Fermions at fillings 2/11, 1/3 and 1/2 of the n = 3 Landau level, with dipolar repulsion

Spin-polarized fermions on the infinite plane are confined to the n = 3 Landau level, with ν particles per flux quantum. Lengths are in magnetic lengths. Parallel dipoles stand side by side in a frozen Gaussian transverse state with oscillator length 0.4. The net contact term is tuned to zero, and the rest falls as 1/r³. The pair potential is v(r) = (4/√π) ∫₀^∞ s² exp(−s²r²) ds/(1 + 0.32s²)^(3/2). The level's form factor is F = 1 − (3/2)x + (3/8)x² − (1/48)x³, with x = k². We bound ε, the least interaction energy per particle less the uniform mean field, in this projected model.

Bounds are rounded outwards: lower ones and their terms down, and upper ones (the trial states' energies) up. Gaps and percentages come from the printed numbers.

The guiding centres Rⱼ have a structure factor s = ⟨|Σⱼ exp(ik·Rⱼ)|²⟩/N ≥ 0, averaged over angles and without the mean density's peak. Write x = k² and [f] = ∫s f exp(−x/2) dx. A particle has on average aₘ = 2ν − 2(−1)ᵐ + [Lₘ] ≥ 0 partners of relative angular momentum m, with Laguerre's Lₘ(x). The statistics make aₘ = 0 for even m. With U = (1 − (3/2)x + (3/8)x² − (1/48)x³)² v̂/(4π), ε = ε₀ + [U]/2, where ε₀ = −½∫U exp(−x/2) dx = −0.323095, rounded down. Since s ≥ 0, any W ≤ U has [W] ≤ [U]. A certificate is a W whose moment the constraints bound from below. Interval arithmetic proves each inequality for all x > 0.

Those are the pair constraints. For three-fermion operators O, ⟨O†O + OO†⟩ ≥ 0 gives matrix conditions on the same unknowns. T2 is for a pair with odd m and a hole with angular momentum j about it, up to some m + j. Its diagonal is aₘ/4 + [ψ] ≥ 1, where ψ = 2(i!/(i + l)!) xˡ Lᵢ⁽ˡ⁾(x)² exp(−x/2), i = min(m, j) and l = |m − j|. T1 is for three particles, up to some total angular momentum, and starts with 3a₁ + a₃ ≥ 16 − 16/(3ν).

ν = 2/11.
W = 0.1166L₀ + 0.0524L₂ + 0.0134L₃ + 0.055L₄ + 0.0316L₅ + 0.0815L₆ + 0.0196L₇ = 0.3701 − 1.1492x + 2.3727x²/2 − 2.8654x³/6 + 2.1215x⁴/24 − 0.9322x⁵/120 + 0.2187x⁶/720 − 0.0196x⁷/5040 ≤ U

x | 0.5 | 0.9 | 2 | 4 | 7 | 9.8 | 15
U | 0.0828 | 0.0024 | 0.2325 | 0.0460 | 0.9745 | 2.020 | 12.02
W | 0.0377 | 0.0022 | 0.1813 | 0.0456 | 0.8607 | 2.016 | 9.684

So [W] = 0.4818 − 0.7402ν + 0.0134a₃ + 0.0316a₅ + 0.0196a₇, and ε ≥ −0.32310 + 0.17360 = −0.14950.

ν = 1/3. Use T2 for m = 3 and j = 0, with ψ = (1/3)x³ exp(−x/2). The optimum with pair constraints alone violates it, with a₃/4 + [ψ] = 0.706.
W = 0.0848L₀ + 0.0492L₂ + 0.00115L₃ + 0.0404L₄ + 0.0164L₅ + 0.0714L₆ + 0.0137L₇ + 0.0046ψ = 0.27705 − 0.86975x + 1.81775x²/2 − 2.23425x³/6 + 1.6729x⁴/24 − 0.7325x⁵/120 + 0.1673x⁶/720 − 0.0137x⁷/5040 + 0.0046ψ ≤ U

x | 0.5 | 0.9 | 2 | 4.9 | 7 | 10.9 | 15
U | 0.0828 | 0.0024 | 0.2325 | 0.0157 | 0.9745 | 1.289 | 12.02
W | 0.0272 | 0.0020 | 0.1330 | 0.0155 | 0.8804 | 1.284 | 10.69

So [W] = 0.4337 − 0.5541ν + 0.0164a₅ + 0.0137a₇ + 0.0046(a₃/4 + [ψ] − 1), and ε ≥ −0.32310 + 0.12450 = −0.19860.

ν = 1/2. Use T2 for m = 5 and j = 1, with ψ = (1/60)x⁴(5 − x)² exp(−x/2). The optimum with pair constraints alone violates it, with a₅/4 + [ψ] = 0.374.
W = 0.0641L₀ + 0.0424L₂ + 0.0308L₄ + 0.004675L₅ + 0.0639L₆ + 0.0103L₇ + 0.0187ψ = 0.216175 − 0.686875x + 1.44875x²/2 − 1.80845x³/6 + 1.373175x⁴/24 − 0.604375x⁵/120 + 0.136x⁶/720 − 0.0103x⁷/5040 + 0.0187ψ ≤ U

x | 0.5 | 0.9 | 2 | 5 | 7 | 11.4 | 15
U | 0.0828 | 0.0024 | 0.2325 | 0.0278 | 0.9745 | 0.7960 | 12.02
W | 0.0199 | 0.0019 | 0.1113 | 0.0277 | 0.8763 | 0.7877 | 10.88

So [W] = 0.39115 − 0.43235ν + 0.0103a₇ + 0.0187(a₅/4 + [ψ] − 1), and ε ≥ −0.32310 + 0.08748 = −0.23562.

Upper bounds come from Hartree–Fock states. Uniform occupation gives νε₀, and each density wave adds its direct energy less its exchange. Three crystals that converged poorly are left out.

State | ν = 2/11 | ν = 1/3 | ν = 1/2
uniform occupation | −0.0587 | −0.1076 | −0.1615
stripes | −0.1042 (period 6.7) | −0.1584 (period 7.1) | −0.2041 (period 7.3)
triangular Wigner crystal | −0.0979 | – | −0.1831
triangular crystal of 2-particle bubbles | −0.1173 | −0.1446 | –
triangular crystal of 3-particle bubbles | −0.0941 | −0.1645 | −0.1889
triangular crystal of 4-particle bubbles | – | −0.1600 | −0.1980
triangular crystal of 5-particle bubbles | – | −0.1443 | −0.1979

Optimized lower bounds follow, first from the pair constraints up to a given m, and last with one group of them left out.

Constraints | ν = 2/11 | ν = 1/3 | ν = 1/2 | Time
s ≥ 0 alone | −0.3231 | −0.3231 | −0.3231 | –
m ≤ 1 | −0.3231 | −0.3231 | −0.3231 | 0.03 s
m ≤ 3 | −0.3231 | −0.3231 | −0.3231 | 0.03 s
m ≤ 5 | −0.3231 | −0.3231 | −0.3231 | 0.04 s
m ≤ 7 | −0.1492 | −0.1986 | −0.2408 | 0.08 s
m ≤ 11 | −0.1331 | −0.1955 | −0.2398 | 0.08 s
m ≤ 15 | −0.1328 | −0.1953 | −0.2397 | 0.1 s
m ≤ 19 | −0.1326 | −0.1953 | −0.2395 | 0.1 s
pairs and T1 to 15 | −0.1326 | −0.1953 | −0.2196 | 0.2 s
pairs and T2 to 4 | −0.1326 | −0.1939 | −0.2395 | 0.1 s
pairs and T2 to 10 | −0.1324 | −0.1863 | −0.2218 | 0.4 s
pairs and T1 to 15 and T2 to 16 | −0.1317 | −0.1843 | −0.2178 | 1.5 s
m ≤ 19 without the statistics' zeros | −0.1329 | −0.1957 | −0.2405 | –
m ≤ 19 without aₘ ≥ 0 | −0.1869 | −0.2121 | −0.2399 | –

With gaps relative to the best trial state's gain over uniform occupation:
At ν = 2/11, −0.1317 ≤ ε ≤ −0.1173 (25%); T1 and T2 close 5.9% of the gap that pairs leave.
At ν = 1/3, −0.1843 ≤ ε ≤ −0.1645 (35%); T1 and T2 close 36% of the gap that pairs leave.
At ν = 1/2, −0.2178 ≤ ε ≤ −0.2041 (32%); T1 and T2 close 61% of the gap that pairs leave.

The first amplitudes at the relaxations' optima are uncertified, and 0 means under 0.0005.

m | 1 | 3 | 5 | 7
pseudopotential Vₘ | 0.0697 | 0.0671 | 0.0748 | 0.0517
ν = 2/11: aₘ with pair constraints | 0.32 | 0 | 0 | 0
with T1 and T2 | 0.44 | 0 | 0 | 0
in the best trial state | 1.00 | 0.001 | 0.01 | 0.09
ν = 1/3: aₘ with pair constraints | 1.93 | 0 | 0 | 0
with T1 and T2 | 1.47 | 0.75 | 0.08 | 0
in the best trial state | 1.51 | 0.60 | 0.45 | 0.94
ν = 1/2: aₘ with pair constraints | 1.70 | 2.80 | 0.12 | 0
with T1 and T2 | 1.97 | 1.60 | 1.26 | 0.83
in the best trial state | 2.25 | 1.46 | 1.32 | 1.60